The ground-state spin of Mn₈Fe₂ as a 10-site fragment of the triangular lattice

Sites 1, 2, 3, 4, 7, 8, 9, 10 are Mn²⁺ (s = 5/2); sites 5, 6 are Fe³⁺ (s = 5/2). H = Σ J Sᵢ·Sⱼ over 11 bonds (model values, cm⁻¹):
J = 30 on 5–6
J = 20 on 4–5, 6–7
J = 6 on 1–3, 1–4, 2–3, 3–4, 7–8, 7–10, 8–9, 8–10
Without diagonalizing, which total spin from 0 to 25 has the least energy E(S)? M is the total Sᶻ.

Bounds are rounded outwards (lower ones down, upper ones up). Differences and the percentage come from the printed bounds.

Lieb–Mattis fails on the loop 1–3–4–1, with its 3 antiferromagnetic bonds. A best collinear state turns 2, 4, 6, 8 down and frustrates 1–3, 7–10, for an energy −737.5 + 2×75 = −587.5 and |M| = 5. Others tie with it at |M| = 0.

S(A) sums the spins on the sites A, and a ⊗ b → c gives the sizes of two spins and of their sum. In a coupled state Sᵢ acts as gᵢS(A) (projection theorem), with g = 1 at first. Joining A to B adds the energy K times the product S(A)·S(B), where K = Σ J gᵢgⱼ over the bonds between them:
  Align S(5,7) to 5: g = 1/2.
  Align S(9,10) to 5: g = 1/2.
  S(5,7) with S₆, 5 ⊗ 5/2 → 5/2: product (8.75 − 30 − 8.75)/2 = −15, K = 30×(1/2) + 20×(1/2) = 25, energy −375; g scales by (30 − 15)/8.75 = 12/7 and −5/7.
  S₈ with S(9,10), 5/2 ⊗ 5 → 5/2: product (8.75 − 8.75 − 30)/2 = −15, K = 2×6×(1/2) = 6, energy −90; g scales by (8.75 − 15)/8.75 = −5/7 and 12/7.
  S₄ with S(8,9,10), 5/2 ⊗ 5/2 → 5: product (30 − 8.75 − 8.75)/2 = 6.25, K = 0, energy 0; g scales by 1/2 and 1/2.
  S(4,8,9,10) with S(5,6,7), 5 ⊗ 5/2 → 5/2: product (8.75 − 30 − 8.75)/2 = −15, K = 20×(1/2)×(6/7) + 6×(−5/14)×(6/7) + 6×(3/7)×(6/7) = 438/49, energy −6570/49; g scales by (30 − 15)/8.75 = 12/7 and −5/7.
  S₁ with S(4…10), 5/2 ⊗ 5/2 → 2: product (6 − 8.75 − 8.75)/2 = −5.75, K = 6×(6/7) = 36/7, energy −207/7; g scales by 1/2 and 1/2.
  S(1,4…10) with S₂, 2 ⊗ 5/2 → 9/2: product (24.75 − 6 − 8.75)/2 = 5, K = 0, energy 0; g scales by (6 + 5)/24.75 = 4/9 and 5/9.
  S(1,2,4…10) with S₃, 9/2 ⊗ 5/2 → 2: product (6 − 24.75 − 8.75)/2 = −13.75, K = 6×(2/9) + 6×(5/9) + 6×(4/21) = 122/21, energy −3355/42.
So min E ≤ −375 − 90 − 6570/49 − 207/7 − 3355/42 < −708.53, with S = 2. A matrix-product state certifies E(0) ≤ −736.79. Any sector with a lower bound above that is out.

Split H − 27M into solvable pieces, whose minima add up to a lower bound. M′ is a piece's own M:
  6 S₂·S₃ − 12M′ is least at 5/2 ⊗ 5/2 → 1: 6×(−7.75) − 12×1 = −58.5; likewise S₈·S₉
  9 S₄·S₅ − 12M′ is least at 5/2 ⊗ 5/2 → 1: 9×(−7.75) − 12×1 = −81.75; likewise S₆·S₇
  8 S₅·S₆ − 15M′ is least at 5/2 ⊗ 5/2 → 1: 8×(−7.75) − 15×1 = −77
  11 S₅·S(4,6) is least at 5/2 ⊗ 5 → 5/2: 11×(−15) = −165; likewise S₆·S(5,7)
  3 S(1,3,4)² − 15M′ is least at spin 3/2: 3×3.75 − 15×(3/2) = −11.25; likewise S(7,8,10)²
Bonds in several pieces get their full J: 11 + 9 = 20 on 4–5; 2×11 + 8 = 30 on 5–6 (and bonds equivalent by symmetry). The pieces' fields total 15 on 1, 10; 12 on 2, 9; 15 + 12 = 27 on 3…8. The field missing on single spins costs at most 2×12×(5/2) + 2×15×(5/2) = 135. Subtract the squares' s(s+1) terms, 157.5. The sum is −2×58.5 − 2×81.75 − 77 − 2×165 − 2×11.25 − 135 − 157.5 = −1002.5, so at M = S, E(S) ≥ −1002.5 + 27S. That reaches −736.79 at S ≈ 9.84, and excludes S ≥ 10.

A moment bound minimizes ⟨H⟩ requiring only ⟨O†O⟩ ≥ 0 for spin polynomials O of a given degree (at degree 3, scalars and vectors on connected sites), and that S² acts as S(S+1) in the moments used. Optimality adds two facts about a sector's lowest state: ⟨[H, Sᵢ·Sⱼ×Sₖ]⟩ = 0, and ⟨[O, [H, O]]⟩ ≥ 0 for O = Σ c Sᵢ·Sⱼ. Certified bounds on E(S) (costs are for S = 0), with a dash where one wasn't run:
S | multiplets | degree 1 (25 moments, <0.1 s) ≥ | degree 2 (560, 0.5 s) ≥ | + optimality (560, 0.7 s) ≥ | + degree 3 (1260, 2 s) ≥ | trial ≤
0 | 70,146 | −875.01 | −742.53 | −741.49 | −738.49 | −736.79
1 | 204,050 | −875.01 | −742.67 | −741.71 | −738.57 | −736.27
2 | 319,725 | −875.01 | −742.63 | −741.74 | −738.58 | −735.51
3 | 407,925 | −875.01 | −742.41 | −741.59 | −738.47 | −735.34
4 | 463,155 | −875.01 | −741.70 | −740.93 | −737.92 | −735.77
5 | 484,155 | −874.72 | −738.93 | −738.00 | −735.02 | –
6 | 473,670 | −870.57 | −730.45 | – | – | –
7 | 437,590 | −861.00 | −715.68 | – | – | –
8 | 383,670 | −845.94 | −695.53 | – | – | –
9 | 320,166 | −825.74 | −670.71 | – | – | –
The spins not listed are already excluded.

Degree 1 removes none; degree 2 removes S = 6 to 9; optimality removes none; degree 3 removes S = 5. E(0) is enclosed to 1.7 cm⁻¹ (0.23% of 736.79). The bounds don't decide among S = 0 to 4. The trial energy for S = 1 is 0.52 cm⁻¹ above that for 0, and E(1) is enclosed to 2.3.

Uncertified, symmetrized ⟨Sᵢ·Sⱼ⟩ at S = 0 in the last relaxation (trial state in brackets), for one bond of each symmetry class: −4.53 (−4.59) on 1–3, −4.16 (−4.12) on 1–4, −7.86 (−7.84) on 2–3, −2.00 (−1.86) on 3–4, −7.38 (−7.38) on 4–5, −7.36 (−7.36) on 5–6.